Building the Kantorovich potential of four electrons on 13 sites of a triangular lattice

A finite lattice model has four electrons, at most one per site. Along two unit vectors at 60°, the sites are A (2,0), B (3,0), C (4,0), D (1,1), E (2,1), F (3,1), G (4,1), H (1,2), J (2,2), K (3,2), L (0,3), M (1,3), P (2,3):

   A B C
  D E F G
   H J K
  L M P

The Coulomb pair energy 100/r is rounded to w = 100, 58, 50, 38, 33, 29, 28 at squared distances r² = 1, 3, 4, 7, 9, 12, 13. The mean occupations are ρ = A 0.4, B 0.4, C 0.5, D 0.3, E 0.3, F 0.4, G 0.4, H 0.2, J 0.3, K 0.3, L 0.1, M 0.2, P 0.2. A plan is a mixture of configurations (lists of occupied sites) with these means, and V is the least mean repulsion of any plan. No quantum state with these occupations has less.

The pair energies are
    B   C   D   E   F   G   H   J   K   L   M   P
A 100  50 100 100  58  38  58  50  38  38  38  33
B     100  58 100 100  58  50  58  50  33  38  38
C          38  58 100 100  38  50  58  28  33  38
D             100  50  33 100  58  38  58  50  38
E                 100  50 100 100  58  50  58  50
F                     100  58 100 100  38  50  58
G                          38  58 100  29  38  50
H                             100  50 100 100  58
J                                 100  58 100 100
K                                      38  58 100
L                                         100  50
M                                             100

Given any potential u on the sites, call a configuration's repulsion minus its sum of u its net energy. If c is the lowest of the 715 net energies, averaging gives V ≥ c + Σ u_i ρ_i. Start from the Hartree potential Σ_{j≠i} w_ij ρ_j, rounded: u = A 219, B 262, C 226, D 218, E 293, F 295, G 229, H 247, J 275, K 248, L 180, M 212, P 214. The lowest is BDGJ, with c = 323 − 262 − 218 − 229 − 275 = −661, so V ≥ −661 + 977.8 = 316.8.

If every lowest configuration has at most k electrons in a set S, but ρ(S) > k, raising u on S by δ gains δ(ρ(S) − k), until a fuller configuration ties. Each step scans many sets for an S with a large gain. It lists the configurations that are lowest, then one that ties with them soonest and its present net energy.
1. S = ACF has ρ = 1.3 but gets none from BDGJ. CEKL has 1 there, at 290 − 226 − 293 − 248 − 180 = −657, so δ = 4. Now u = (223, 262, 230, 218, 293, 299, 229, 247, 275, 248, 180, 212, 214), c = −661, V ≥ 322.
2. S = ABCEFJ has ρ = 2.3 but gets 2 from BDGJ, CEKL. ACFJ has 4 there, at 408 − 223 − 230 − 299 − 275 = −619, so δ = 42/2 = 21. Now u = (244, 283, 251, 218, 314, 320, 229, 247, 296, 248, 180, 212, 214), c = −703, V ≥ 328.3.
3. S = ABCDEFGKP has ρ = 3.2 but gets 3 from ACFJ, BDGJ, CEKL. ACEK has 4 there, at 362 − 244 − 251 − 314 − 248 = −695, so δ = 8. Now u = (252, 291, 259, 226, 322, 328, 237, 247, 296, 256, 180, 212, 222), c = −727, V ≥ 329.9.
4. S = ABFGKLM has ρ = 2.2 but gets at most 2 from ACEK, ACFJ, BDGJ, CEFP, CEKL. ACFM has 3 there, at 329 − 252 − 259 − 328 − 212 = −722, so δ = 5. Now u = (257, 296, 259, 226, 322, 333, 242, 247, 296, 261, 185, 217, 222), c = −737, V ≥ 330.9.
5. S = CGH has ρ = 1.1 but gets 1 from ACEK, ACFJ, ACFM, BDGJ, CEKL. ACFH has 2 there, at 362 − 257 − 259 − 333 − 247 = −734, so δ = 3. Now u = (257, 296, 262, 226, 322, 333, 245, 250, 296, 261, 185, 217, 222), c = −740, V ≥ 331.2.
6. S = FGKP has ρ = 1.3 but gets 1 from ACEK, ACFH, ACFJ, ACFM, BDGJ, CEKL. AFHK has 2 there, at 362 − 257 − 333 − 250 − 261 = −739, so δ = 1. Now u = (257, 296, 262, 226, 322, 334, 246, 250, 296, 262, 185, 217, 223), c = −741, V ≥ 331.5.
7. S = CDFGKP has ρ = 2.1 but gets 2 from ACEK, ACFH, ACFJ, ACFM, AFHK, AFHP, BDGJ, BEGP, BFHP, CEKL. ACFP has 3 there, at 337 − 257 − 262 − 334 − 223 = −739, so δ = 2. Now u = (257, 296, 264, 228, 322, 336, 248, 250, 296, 264, 185, 217, 225), c = −745, V ≥ 331.7.
8. S = CDGHKMP has ρ = 2.1 but gets at most 2 from ACEK, ACFH, ACFJ, ACFM, ACFP, AFHK, AFHP, BDGJ, BEGP, BFHP, CEKL. CEKM has 3 there, at 323 − 264 − 322 − 264 − 217 = −744, so δ = 1. Now u = (257, 296, 265, 229, 322, 336, 249, 251, 296, 265, 185, 218, 226), c = −747, V ≥ 331.8.

The lowest configurations can now be mixed into ρ, and such a plan attains the bound:
probability | configuration | repulsion | sum of u
0.3 | BDGJ | 58 + 58 + 58 + 33 + 58 + 58 = 323 | 1070
0.1 | ACFH | 50 + 58 + 58 + 100 + 38 + 58 = 362 | 1109
0.1 | ACFM | 50 + 58 + 38 + 100 + 33 + 50 = 329 | 1076
0.1 | ACFP | 50 + 58 + 33 + 100 + 38 + 58 = 337 | 1084
0.1 | AFHK | 58 + 58 + 38 + 58 + 100 + 50 = 362 | 1109
0.1 | BEGP | 100 + 58 + 38 + 50 + 50 + 50 = 346 | 1093
0.1 | CEKL | 58 + 58 + 28 + 58 + 50 + 38 = 290 | 1037
0.1 | CEKM | 58 + 58 + 33 + 58 + 58 + 58 = 323 | 1070
Hence V = 0.3·323 + 0.1·362 + 0.1·329 + 0.1·337 + 0.1·362 + 0.1·346 + 0.1·290 + 0.1·323 = 331.8, which is 156.96 below the mean field, Σ_{i<j} w_ij ρ_i ρ_j = 488.76. Relative to that 156.96, the gap was 9.6% initially, 2.2% after step 2, 0.57% after step 4, 0.19% after step 6 and 0.064% after step 7.